Two electrons in a triple well, in one dimension

Two electrons (ħ = m = 1) move in the continuum on the whole line, in the potential v(x) = −4 exp(−(x + 2.5)²/0.5625) − 3 exp(−x²/0.5625) − 3 exp(−(x − 2.5)²/0.5625). They have the softened Coulomb repulsion w(r) = 1/√(r² + 0.25). E is the lowest singlet, and E′ the lowest triplet.

Bounds, including those on v, orbital energies and Onsager's cost, are rounded outwards (lower ones down, upper ones up). Gaps come from the printed numbers.

Cutting the line at ±7 with Neumann conditions can only lower E, and v ≥ −0.001 outside. With one or two electrons out there, their repulsion dropped and the rest bounded as below, the energy is at least −2.458 − 0.001 = −2.459 or −2 × 0.001 = −0.002. So a lower bound for |x| < 7 holds on the whole line, up to −2.459.

Inside the cuts, orbitals 1 to 3 have energies of at least −2.458, −1.786, −1.627. Dropping w gives E ≥ −2 × 2.458 = −4.916.

Onsager: w is positive definite, so the two electrons with countercharges 0.9, 0.4 and 0.4 at −2.5, 0 and 2.5 have energy ≥ 0, self-terms included. In place of their repulsion, v gains 0.9w(|x + 2.5|) + 0.4w(|x|) + 0.4w(|x − 2.5|), at a cost of ½(2 + 0.9² + 0.4² + 0.4²)w(0) + 0.52w(2.5) + 0.36w(5) ≤ 3.406. The new levels inside the cuts give E ≥ −2 × 0.803 − 3.406 = −5.012, worse than dropping w.

A preliminary trial state gives E ≤ −3.98. Bazley's inequality w ≥ P[P(w + c)⁻¹P]⁻¹P − c holds for any projection P and shift c > 0. If P keeps the orbital products with energy under the cutoff −3.98 + c, all others stay at or above −3.98, and a finite matrix gives the bound. For the orbitals (1,1) alone, ⟨w⟩ ≈ 1.444 would become 1/0.5473 − 0.5 ≈ 1.327 at c = 0.5. The cutoff −3.48 keeps (1,1), (1,2), (1,3) and (2,2), where 1/(w + 0.5) ≈ [[0.547, −0.051, −0.045, −0.006], [−0.051, 1.250, −0.173, 0.044], [−0.045, −0.173, 1.247, 0.010], [−0.006, 0.044, 0.010, 0.823]]. From unrounded entries and orbital energies, H becomes [[−3.574, 0.086, 0.078, 0.007], [0.086, −3.922, 0.117, −0.044], [0.078, 0.117, −3.763, −0.016], [0.007, −0.044, −0.016, −2.852]], which gives −3.990. The final trial state's main configurations in the first eight orbitals have these uncertified weights.
orbitals | energy | in that matrix's lowest state | in the final trial state
(1,2) | −2.458 − 1.786 = −4.244 | 0.8062 | 0.8009
(1,3) | −2.458 − 1.627 = −4.085 | 0.1814 | 0.1881
(1,1) | −2 × 2.458 = −4.916 | 0.0114 | 0.0097
(2,2) | −2 × 1.786 = −3.572 | 0.0009 | 0.0008
all others | – | 0.0001 | 0.0005

Rayleigh–Ritz with walls at ±7 gives upper bounds, and gaps are relative to w's effect, 0.928.
c | cutoff | Neumann states | lower | upper | gap | time
0.5 | −3.48 | 4 | −3.9892 | −3.9868 | 0.26% | 30 ms
2 | −1.98 | 11 | −3.98807 | −3.98775 | 0.034% | 30 ms
5 | 1.02 | 54 | −3.987988 | −3.987967 | 0.0023% | 40 ms
10 | 6.02 | 138 | −3.9879823 | −3.9879763 | 0.00065% | 40 ms
Neumann cuts at ±3 give −4.958 inside but only −5.559 outside, and walls there give −2.918. Neumann cuts at ±5 give −3.989 inside and −2.460 outside, and walls there give −3.987. Altogether −3.9879823 ≤ E ≤ −3.9879763.

The same method encloses the other state.
state | bound without w (inside the cuts) | main orbitals and weight | lower | upper | minus E
lowest triplet | −4.244 | (1,2), 80% | −3.986473 | −3.986459 | [0.0015033, 0.0015233]

Other repulsions give:
w | E | E′ − E
0.1/√(r² + 0.25) | [−4.77206, −4.77205] | [0.55968, 0.55971]
0.25/√(r² + 0.25) | [−4.55938, −4.55936] | [0.38997, 0.39000]
0.5/√(r² + 0.25) | [−4.22167, −4.22164] | [0.11775, 0.11779]
1.5/√(r² + 0.25) | [−3.87760, −3.87758] | [0.00029, 0.00033]